Limits on short-range order in an alloy on the oblique lattice

The infinite oblique lattice consists of the integer points (x, y), with metric R² = 3x² + 2xy + 4y². A fraction θ of the sites hold solute atoms (n = 1), and the rest host atoms (n = 0). Each symmetry class of pairs has a mean P = ⟨nᵢnⱼ⟩ and a Warren–Cowley parameter α = (P − θ²)/(θ − θ²).

class | R² | example | pairs per site
1 | 3 | (0,0) to (1,0) | 1
2 | 4 | (0,0) to (0,1) | 1
3 | 5 | (1,0) to (0,1) | 1
5 | 12 | (2,0) to (0,1), no site at its midpoint | 1

Bound α₅ from both sides, over all arrangements with (θ, α₁, α₂, α₃) = (1/2, 0.35, 0.5, 0.35), (1/2, −0.2, −0.1, 0), (1/3, −0.5, −0.5, 0.3), (1/4, −0.05, 0.8, −0.25) or (1/2, −0.5, 0.4, −0.5).

An inequality that holds in every state of a small cluster can be averaged over all the cluster's symmetry images. That makes it a linear constraint on the moments (θ, P₁, P₂, P₃, P₅) in any configuration, periodic or not. Below, a, b, c, … are the values on a cluster's sites, in order, and brackets give the classes of their pairs. Coexisting domains of periodic structures attain any weighted mean of their moments.

For (1/2, 0.35, 0.5, 0.35), P = (1 + α)/4.
Trivially P₁ ≥ 0, so α₁ ≥ −1. Let I be solute atoms only where x ≡ 0 mod 2 (2-site cell), with moments (1/2, 0, 1/2, 0, 1/2). Pure I attains it.
On the pair a (0,0), b (1,0) [in class 1], L₁ = ⟨b(1−a)⟩ = θ − P₁ ≥ 0.
P₁ = θ − L₁ ≤ 1/2, so α₁ ≤ 1. Let II be the pure host, with moments (0, 0, 0, 0, 0). Let III be the pure solute, with moments (1, 1, 1, 1, 1). The mixture (1/2) II + (1/2) III attains it.

Now fix α₁ = 0.35, so that P₁ = 27/80.
Trivially P₂ ≥ 0, so α₂ ≥ −1. Let IV be solute atoms only where x + 2y ≡ 0, 1 mod 4 (4-site cell), with moments (1/2, 1/4, 0, 1/4, 1/2). Let V be solute atoms only where y ≡ 0 mod 2 (2-site cell), with moments (1/2, 1/2, 0, 0, 0). The mixture (13/20) IV + (7/20) V attains it.
On (0,0), (0,1) [in class 2], L₂ = ⟨b(1−a)⟩ = θ − P₂ ≥ 0.
P₂ = θ − L₂ ≤ 1/2, so α₂ ≤ 1. The mixture (27/80) II + (13/40) I + (27/80) III attains it.

Now fix α₂ = 0.5, so that P₁ = 27/80 and P₂ = 3/8.
On the triangle a (0,0), b (1,0), c (0,1) [ab in class 1; ac in 2; bc in 3], the integer N = b+c−a has ⟨N⟩ = θ and ⟨N²⟩ = 3θ − 2P₁ − 2P₂ + 2P₃, so N(N−1) ≥ 0 gives L₃ = θ − P₁ − P₂ + P₃ ≥ 0.
P₃ = P₁ + P₂ + L₃ − θ ≥ 17/80, so α₃ ≥ −3/20. The mixture (17/80) II + (13/40) I + (1/4) V + (17/80) III attains it.
On the sites of L₃, (a+b−c)(a+b−c−1) ≥ 0 gives L₄ = θ + P₁ − P₂ − P₃ ≥ 0.
P₃ = θ + P₁ − P₂ − L₄ ≤ 37/80, so α₃ ≤ 17/20. Let VI be solute atoms only where x + y ≡ 0 mod 2 (2-site cell), with moments (1/2, 0, 0, 1/2, 0). The mixture (27/80) II + (1/4) VI + (3/40) I + (27/80) III attains it.

Now fix α₃ = 0.35, so that P₁ = 27/80, P₂ = 3/8 and P₃ = 27/80.
On (1,0), (2,0), (0,1) [ab in 1; ac in 3; bc in 5], (b+c−a)(b+c−a−1) ≥ 0 gives L₅ = θ − P₁ − P₃ + P₅ ≥ 0.
P₅ = P₁ + P₃ + L₅ − θ ≥ 7/40, so α₅ ≥ −3/10. Let VII be solute atoms only where x ≡ 0, 1 mod 4 (4-site cell), with moments (1/2, 1/4, 1/2, 1/4, 0). The mixture (7/40) II + (1/8) VI + (2/5) VII + (1/8) V + (7/40) III attains it.
On (2,0), (0,1) [in class 5], L₆ = ⟨a(1−b)⟩ = θ − P₅ ≥ 0.
P₅ = θ − L₆ ≤ 1/2, so α₅ ≤ 1. The mixture (11/40) II + (1/5) I + (1/4) IV + (11/40) III attains it. These bounds on α₅ span 65% of a lone pair's range, −1 to 1.

For (1/2, −0.2, −0.1, 0), P = (1 + α)/4, so P₁ = 1/5, P₂ = 9/40 and P₃ = 1/4.
On the sites of L₅, (a+b+c−1)(a+b+c−2) ≥ 0 gives L₇ = 1 − 3θ + P₁ + P₃ + P₅ ≥ 0.
P₅ = 3θ + L₇ − 1 − P₁ − P₃ ≥ 1/20, so α₅ ≥ −4/5. The mixture (13/40) VI + (1/10) I + (7/20) VII + (9/40) V attains it.
On the sites of L₅, (a+b−c)(a+b−c−1) ≥ 0 gives L₈ = θ + P₁ − P₃ − P₅ ≥ 0.
P₅ = θ + P₁ − P₃ − L₈ ≤ 9/20, so α₅ ≤ 4/5. The mixture (7/80) II + (1/10) VI + (11/40) I + (9/20) IV + (7/80) III attains it. These bounds on α₅ span 80% of a lone pair's range, −1 to 1.

For (1/3, −0.5, −0.5, 0.3), P = (1 + 2α)/9, so P₁ = 0, P₂ = 0 and P₃ = 8/45.
Trivially P₅ ≥ 0, so α₅ ≥ −1/2. Let VIII be solute atoms only where x − y ≡ 0 mod 4 (4-site cell), with moments (1/4, 0, 0, 0, 0). The mixture (1/45) II + (28/45) VIII + (16/45) VI attains it.
P₅ = θ + P₁ − P₃ − L₈ ≤ 7/45, so α₅ ≤ 1/5. Let IX be solute atoms only where x − y ≡ 0 mod 3 (3-site cell), with moments (1/3, 0, 0, 0, 1/3). The mixture (8/45) II + (7/15) IX + (16/45) VI attains it. These bounds on α₅ span 47% of a lone pair's range, −1/2 to 1.

For (1/4, −0.05, 0.8, −0.25), P = (1 + 3α)/16, so P₁ = 17/320, P₂ = 17/80 and P₃ = 1/64.
Trivially P₅ ≥ 0, so α₅ ≥ −1/3. Let X be solute atoms only where x ≡ 0 mod 3 (3-site cell), with moments (1/3, 0, 1/3, 0, 0). The mixture (51/160) II + (87/160) X + (1/16) VII + (3/40) V attains it.
On the sites of L₅, (a−b+c)(a−b+c−1) ≥ 0 gives L₉ = θ − P₁ + P₃ − P₅ ≥ 0.
P₅ = θ − P₁ + P₃ − L₉ ≤ 17/80, so α₅ ≤ 4/5. The mixture (33/64) II + (63/160) I + (3/40) V + (1/64) III attains it. These bounds on α₅ span 85% of a lone pair's range, −1/3 to 1.

For (1/2, −0.5, 0.4, −0.5), P = (1 + α)/4, so P₁ = 1/8, P₂ = 7/20 and P₃ = 1/8.
P₅ = 3θ + L₇ − 1 − P₁ − P₃ ≥ 1/4, so α₅ ≥ 0. The mixture (3/20) VI + (1/2) I + (1/5) VII + (3/20) V attains it.
P₅ = θ − L₆ ≤ 1/2, so α₅ ≤ 1. The mixture (1/20) II + (3/5) I + (3/10) IV + (1/20) III attains it. These bounds on α₅ span 50% of a lone pair's range, −1 to 1.

The searches whose results were kept took 0.01 s, with candidate clusters and inequalities already listed.